Weighted Anderson clusters for the spin-½ Heisenberg three-leg triangular strip

Each cell n ∈ ℤ has spins aₙ, bₙ and cₙ of length ½ (ħ = 1), and

H = Σₙ [aₙ·aₙ₊₁ + bₙ·bₙ₊₁ + cₙ·cₙ₊₁ + aₙ·bₙ + bₙ·cₙ + bₙ·aₙ₊₁ + cₙ·bₙ₊₁].

Bound the ground-state energy per cell, e, by sharing each coupling among its copies in a finite cluster, equally and then optimally.

Gaps come from the printed, rounded bounds.

If the translates of K add up to H, then e is at least K's lowest level. All bounds are verified and rounded outwards. On the consecutive sites a₁, b₁, c₁, a₂, b₂, c₂ (written a₁…c₂), equal shares give

K = a₁·a₂ + b₁·b₂ + c₁·c₂ + (1/2) (a₁·b₁ + a₂·b₂ + b₁·c₁ + b₂·c₂) + b₁·a₂ + c₁·b₂.

The sectors of K begin at −2.25 for total spin 0 (5 multiplets), −1.721 for 1 (9), −0.335 for 2 (5) and 1.75 for 3 (1). So e ≥ −2.25.

On a₁…a₃, equal shares give

K = (1/2) (a₁·a₂ + a₂·a₃ + a₁·b₁ + a₂·b₂ + b₁·c₁ + b₂·c₂ + b₁·a₂ + b₂·a₃) + b₁·b₂ + c₁·c₂ + c₁·b₂.

The sectors of K begin at −2.064 for total spin ½ (14 multiplets), −1.330 for 3/2 (14), −0.468 for 5/2 (6) and 1.75 for 7/2 (1). So e ≥ −2.064.

The lowest multiplet has ⟨a₁·a₂⟩ = −0.466 and ⟨a₂·a₃⟩ = −0.470; ⟨a₁·b₁⟩ = −0.12 and ⟨a₂·b₂⟩ = −0.03; ⟨b₁·c₁⟩ = −0.006 and ⟨b₂·c₂⟩ = 0.012; ⟨b₁·a₂⟩ = −0.03 and ⟨b₂·a₃⟩ = −0.12. To first order, moving part of a positive coupling to a copy with a higher mean raises the level. Optimizing and rounding gives

K = 0.5 a₁·a₂ + 0.5 a₂·a₃ + b₁·b₂ + c₁·c₂ + a₂·b₂ + 0.5 b₁·c₁ + 0.5 b₂·c₂ + b₁·a₂ + c₁·b₂.

The sectors of K begin at −2 for total spin ½, −1.855 for 3/2, −0.568 for 5/2 and 1.75 for 7/2. So e ≥ −2.

Matrix-product states of bond dimension χ give e ≤ −1.166 (χ = 2), −1.346 (χ = 4), −1.441 (χ = 8), −1.478 (χ = 16), −1.492 (χ = 32) and −1.494 (χ = 48). For 12 of the 25 clusters tried, picked by their results, the table has the lower bound with equal shares, that level's total spin, and the bound with optimized shares. A gap is the distance to −1.494 as a fraction of |e| ≈ 1.494.

cluster | spins | states | equal shares | total spin | gap | optimized | gap | time
a₁…c₂ | 6 | 64 | −2.25 | 0 | 51% | −2.25 | 51% | 0.02 s
a₁…a₃ | 7 | 128 | −2.064 | ½ | 38% | −2 | 34% | 0.03 s
c₁…a₄ | 8 | 256 | −1.895 | 0 | 27% | −1.777 | 19% | 0.04 s
b₁…a₄ | 9 | 512 | −1.784 | ½ | 19% | −1.654 | 11% | 0.09 s
a₁…a₄ | 10 | 1024 | −1.749 | 0 | 17% | −1.634 | 9.4% | 0.2 s
c₁…a₅ | 11 | 2048 | −1.694 | ½ | 13% | −1.611 | 7.8% | 0.1 s
a₁…c₄ | 12 | 4096 | −1.711 | 0 | 15% | −1.597 | 6.9% | 0.6 s
b₁…a₅ | 12 | 4096 | −1.705 | 0 | 14% | −1.590 | 6.4% | 0.4 s
c₁…b₅ | 12 | 4096 | −1.705 | 0 | 14% | −1.590 | 6.4% | 0.4 s
a₁…a₅ | 13 | 8192 | −1.684 | ½ | 13% | −1.580 | 5.8% | 1 s
c₁…a₆ | 14 | 16384 | −1.679 | 0 | 12% | −1.571 | 5.2% | 6 s
a₁…b₅ | 14 | 16384 | −1.726 | 0 | 16% | −1.566 | 4.8% | 6 s

So −1.566 ≤ e ≤ −1.494. The lower bound comes from the row a₁…b₅, by a separate certificate that is not printed. Optimized, b₁…a₄ already beats the −1.679 of 14 spins with equal shares.

On a₁…b₅, the rounded shares below, listed from left to right, prove e ≥ −1.567. This cluster's −1.566 in the table above uses the shares before rounding. At the optimum, some state of the lowest level gives all copies of a term one mean. The means are uncertified.

term | copies' means at equal shares | new shares | common mean at the optimum | trial state
aₙ·aₙ₊₁ | −0.61, −0.22, −0.38, −0.40 | 0.11, 0.32, 0.37, 0.2 | −0.387 | −0.358
bₙ·bₙ₊₁ | −0.40, −0.20, −0.45, −0.08 | 0.15, 0.36, 0.35, 0.14 | −0.343 | −0.296
cₙ·cₙ₊₁ | −0.49, −0.33, −0.46 | 0.27, 0.46, 0.27 | −0.423 | −0.358
aₙ·bₙ | −0.03, −0.07, −0.07, −0.04, −0.36 | 0.04, 0.28, 0.37, 0.3, 0.01 | −0.104 | −0.243
bₙ·cₙ | −0.44, −0.25, −0.15, −0.14 | 0.02, 0.37, 0.36, 0.25 | −0.095 | −0.243
bₙ·aₙ₊₁ | −0.06, −0.27, −0.17, −0.21 | 0.09, 0.37, 0.36, 0.18 | −0.125 | 0.002
cₙ·bₙ₊₁ | 0.15, −0.04, −0.02, −0.38 | 0.27, 0.36, 0.35, 0.02 | −0.089 | 0.002

Periodic rings have the uncertified energies per cell −1.4541 for 3 cells (above [−1.566, −1.494]), −1.5666 for 4 (below) and −1.5015 for 5 (inside).

With coupling J on cₙ·bₙ₊₁, the cluster a₁…a₃ has these rounded best shares. The upper bounds use χ ≤ 16.

J | equal-share bound | shares of aₙ·aₙ₊₁ | aₙ·bₙ | bₙ·cₙ | bₙ·aₙ₊₁ | e ≥ | e ≤
0.25 | −2.131 | 0.5, 0.5 | 0, 1 | 0.5, 0.5 | 1, 0 | −2.088 | −1.591
0.5 | −2.096 | 0.5, 0.5 | 0, 1 | 0.5, 0.5 | 1, 0 | −2.047 | −1.545
1.5 | −2.136 | 0.5, 0.5 | 0, 1 | 0, 1 | 0.75, 0.25 | −2.090 | −1.734
2 | −2.364 | 0.5, 0.5 | 0.25, 0.75 | −0.25, 1.25 | 0.5, 0.5 | −2.297 | −2.062